⁴³Ar in the d3/2–f7/2 shell model with pairing and quadrupole forces, spin 5/2

⁴³Ar is modelled as two protons and nine neutrons outside an inert ³²S core, in the finite basis of the orbits 0d3/2 and 0f7/2 at ε = 0 and 2.9 MeV. They interact only through isovector pairing of time-reversed states, with G = 0.5 MeV (so that a J = 0 pair in one orbit gains (j + ½)G), and the force −0.07 MeV·(r₁r₂/b²)² P₂(cos θ₁₂) between distinct nucleons, for oscillator orbitals of length b. Bound E, the lowest of the 170 levels with spin I = 5/2 and either parity.

Bounds are rounded outwards (lower ones down, upper ones up). Gaps come from the printed numbers.

Diagonal elements of the interaction V, in MeV:
d3/2–d3/2, J = 0…3: −1.17, −0.03, 0.10, −0.03
d3/2–f7/2, J = 2…5: −0.16, 0.05, 0.14, −0.07 (T = 0) and −0.16, 0.05, 0.14, −0.07 (T = 1)
f7/2–f7/2, J = 0…7: −2.34, −0.27, −0.16, −0.02, 0.11, 0.18, 0.11, −0.16
Between J = 0 pairs in d3/2, f7/2, V ≈ [−1.17, −1.41; −1.41, −2.34].

Average over all determinants of protons (d3/2)², neutrons (d3/2)⁴ (f7/2)⁵. Pair counts times means of the unrounded V, isospin 0 then 1, are 5·(−0.034) + 10·(−0.110) for d3/2–d3/2 and 10·(−0.023) for f7/2–f7/2, with a mean of 0 for the other 30 pairs. With Σε = 14.5, this centroid, taken without regard to spin, is 13.00.

H is the sum over 55 pairs of V + (ε₁ + ε₂)/10, whose lowest eigenvalues, with their (J, T), are at least −2.909 (0⁺, 1), −0.035 (1⁺, 0), −0.035 (3⁺, 0) and −0.021 (0⁺, 1). So E ≥ 55·(−2.909) ≥ −160.00. By Sasaki's bound one pair state holds at most (11 − 1)/2 = 5 pairs, so filling the multiplets gives E ≥ 15·(−2.909) + 15·(−0.035) + 25·(−0.035) ≥ −45.04.

Minimizing ⟨H⟩ over two-body density matrices that obey necessary conditions gives a lower bound. Coupled to good angular momentum, the matrix has 24 entries, with ⟨I²⟩ = 35/4 (which fixes the spin only on average) and ⟨T²⟩ ≥ 63/4. D, Q and G require ⟨O†O⟩ ≥ 0 for O = aa, a†a† and a†a, and T1 and T2 require ⟨O†O + OO†⟩ ≥ 0 for a†a†a† and a†a†a, in blocks labelled by the rank, parity and isospin of O. Where a row's optimum clearly violates a block not yet imposed, one is named. The last row gives up isospin averaging, to fix exactly Z = 2 valence protons.
conditions | blocks, largest size | E ≥ | gap | violated eigenvalue | time
D | 16, 2 | −78.99 | 4742% | G(1⁺, 0): −5.9 | 10 ms
DQ | 32, 2 | −72.04 | 4376% | G(1⁺, 0): −4.5 | 20 ms
DG | 40, 2 | 7.18 | 206% | Q(4⁻, 0): −0.052 | 20 ms
DQG | 56, 2 | 7.32 | 199% | T2(5/2⁻, 1/2): −0.16 | 30 ms
+T1 | 89, 7 | 7.53 | 188% | T2(5/2⁻, 1/2): −0.071 | 80 ms
+T2 | 128, 20 | 7.93 | 167% | – | 0.2 s
+sharp Z | 142, 40 | 8.53 | 135% | – | 0.8 s
From above, diagonalization in the better parity sector (582 states, 0.2 s) gives 11.10. So 8.53 ≤ E ≤ 11.10 MeV, with the lower bound from the +sharp Z row, whose own certificate isn't printed. Gaps to that upper bound are shares of 1.90 MeV, the trial state's gain below the centroid.

In the trial state, the DQG certificate's squares make up its gap of 3.78 MeV (G 93%, Q 5%, D 2%). Of its 24 G blocks, these matter most. Listed, from unrounded values, are the lowest eigenvalue at the DQ optimum, the MeV lost if the block is dropped, its squares' value in the trial state, and the main transitions in its leading square.
block | eigenvalue | loss | value | transitions
(3⁺, 0) | −4.50 | 3.9 | 0.83 | 62% f7/2→f7/2, 38% d3/2→d3/2
(2⁻, 0) | −2.19 | 2.3 | 0.08 | 96% f7/2→d3/2, 4% d3/2→f7/2
(5⁻, 0) | −2.19 | 2.1 | 0.20 | 93% f7/2→d3/2, 7% d3/2→f7/2
(4⁻, 0) | −2.19 | 1.9 | 0.24 | 88% f7/2→d3/2, 12% d3/2→f7/2
(5⁺, 0) | −1.16 | 1.8 | 0.89 | 100% f7/2→f7/2
(3⁻, 0) | −2.19 | 1.5 | 0.18 | 85% f7/2→d3/2, 15% d3/2→f7/2
(7⁺, 0) | −0.98 | 0.93 | 0.65 | 100% f7/2→f7/2
(1⁺, 0) | −4.50 | 0.84 | 0.33 | 85% d3/2→d3/2, 15% f7/2→f7/2

The orbits' occupations (uncertified), and the number of pairs in the fullest J = 0 isotriplet:
optimum | d3/2 | f7/2 | pairs
DQ | 4.00 | 7.00 | 31.29
DQG | 5.69 | 5.31 | 2.73
+T1 | 5.83 | 5.17 | 2.64
+T2 | 6.14 | 4.86 | 2.60
diagonalization | 5.89 | 5.11 | 2.00

The lowest level of each of these spins, with the same H, has these two lower bounds and upper bound:
I | DQG | +T2, proton number fixed exactly | E ≤
1/2 | 7.23 | 8.19 | 13.06
3/2 | 7.26 | 8.31 | 11.33
5/2 | 7.32 | 8.53 | 11.10
7/2 | 7.40 | 8.85 | 9.70
9/2 | 7.50 | 9.27 | 11.37
11/2 | 7.63 | 9.80 | 11.30
13/2 | 7.78 | 10.44 | 13.32
These figures can't order I = 1/2, 3/2, 5/2 or 9/2 against I = 7/2. Above the I = 7/2 level, I = 11/2 lies at 0.10 to 2.45 and I = 13/2 lies at 0.74 to 4.47 MeV.